Si–H stretches of silanethione with 4 quanta

In silanethione (SMILES [SiH2]=S), take 2 Si–H bonds that share their Si atom, and no other motion. With Δrᵢ a bond's extension and Morse parameters a = 1.5 Å⁻¹, let xᵢ = aᵢΔrᵢ ∈ ℝ, pᵢ = −i∂/∂xᵢ and yᵢ = 1 − exp(−xᵢ). Masses, angles and B3LYP/def2-TZVPP force constants, rounded, give in cm⁻¹

H = 39(p₁² + p₂²) − 0.92p₁p₂ + 31800(y₁² + y₂²) + 430y₁y₂.

With eigenvalues E₀ ≤ E₁ ≤ … counted by multiplicity, enclose the cluster E₁₀ to E₁₄, in which the bonds share 4 quanta. All claims are about this model, not about experiment.

Bounds, including derived ones and the highest Ritz value, are rounded outwards (lower ones down, upper ones up), and the fraction paid for each cross term is rounded up. Percentages come from the printed numbers.

Uncoupled, the Morse levels are 2227.285(v + ½) − 39(v + ½)². In products of those states the cluster's diagonal energies are 10338.1 for |40⟩, |04⟩; 10573.7 for |31⟩, |13⟩; 10652.2 for |22⟩. Moving one quantum gives elements such as ⟨40|H|31⟩ = −9.7 and ⟨31|H|22⟩ = −11.9; for harmonic bonds 1 and 2 with a single quantum it would be −0.46·28.55 + 215/28.55 = −5.6, where 28.55 is √(31800/39). The eigenvalues of this block are the usual local-mode estimate, and are not bounds.

To count levels, pay for each cross term out of its two squares (2|ab| ≤ a² + b²). That leaves 0.988 of the pᵢ² terms and 0.993 of the yᵢ² terms, so H is at least a sum of Morse oscillators with levels 2206.119(v + ½) − 38.532(v + ½)². It gives E₁₀ ≥ 10240.6, which is 96.6 too low. But it has just 15 states with at most 4 quanta, and the lowest of the others, |05⟩, proves E₁₅ ≥ 12061.4.

That is 1405 above the highest Ritz value in those 15 products, 10656.06, so Temple's inequality, with that Ritz vector's variance, gives E₁₄ ≥ 10653.71. For the other levels it would divide by spacings inside the cluster. Lehmann's method needs only the outer gap: if (H − λ)(H − 12061.4) is negative on a j-dimensional space, then E_(15−j) > λ. The table gives the distance between Lehmann's and Ritz's bounds before rounding (but with their floating-point margins), for three levels and for the widest in the cluster, which is also given relative to the cluster's spread of 318.

quanta in the basis | functions | E₀ | E₁₀ | E₁₄ | widest | widest/spread | time
≤ 4 | 15 | 1.4×10⁻⁵ | 1.1 | 2.3 | 2.3 | 0.72% | 20 ms
≤ 6 | 28 | 2.4×10⁻⁷ | 0.16 | 0.26 | 0.34 | 0.11% | 20 ms
≤ 8 | 45 | 1.4×10⁻⁷ | 0.0032 | 0.0038 | 0.0061 | 0.0019% | 30 ms
≤ 10 | 66 | 1.8×10⁻⁷ | 0.00011 | 8.4×10⁻⁵ | 0.00012 | 3.8×10⁻⁵% | 50 ms

The best enclosures are 2207.82266 ≤ E₀ ≤ 2207.82267 and the following. The last column is the Ritz state's weight on products with all quanta in one bond, uncertified.

level | enclosure | block's eigenvalue | which is | weight
E₁₀ | [10337.2464, 10337.2466] | 10337.703 | too high | 1.00
E₁₁ | [10337.2581, 10337.2583] | 10337.715 | too high | 1.00
E₁₂ | [10569.6415, 10569.6417] | 10570.104 | too high | 0.002
E₁₃ | [10574.1739, 10574.1741] | 10574.630 | too high | 0.002
E₁₄ | [10655.2395, 10655.2397] | 10655.688 | too high | 2×10⁻⁵

The same calculation encloses the lower clusters. The lowest 2 levels of a cluster span [10.627, 10.628] with 1 quantum, [1.7056, 1.7057] with 2, [0.15009, 0.15013] with 3 and [0.01150, 0.01190] with 4. So for these Si–H bonds the span provably shrinks from 1 to 4 quanta.

Gaps and ratios use the printed bounds unless stated. Intermediate decimals and uncertified values are each rounded from full precision.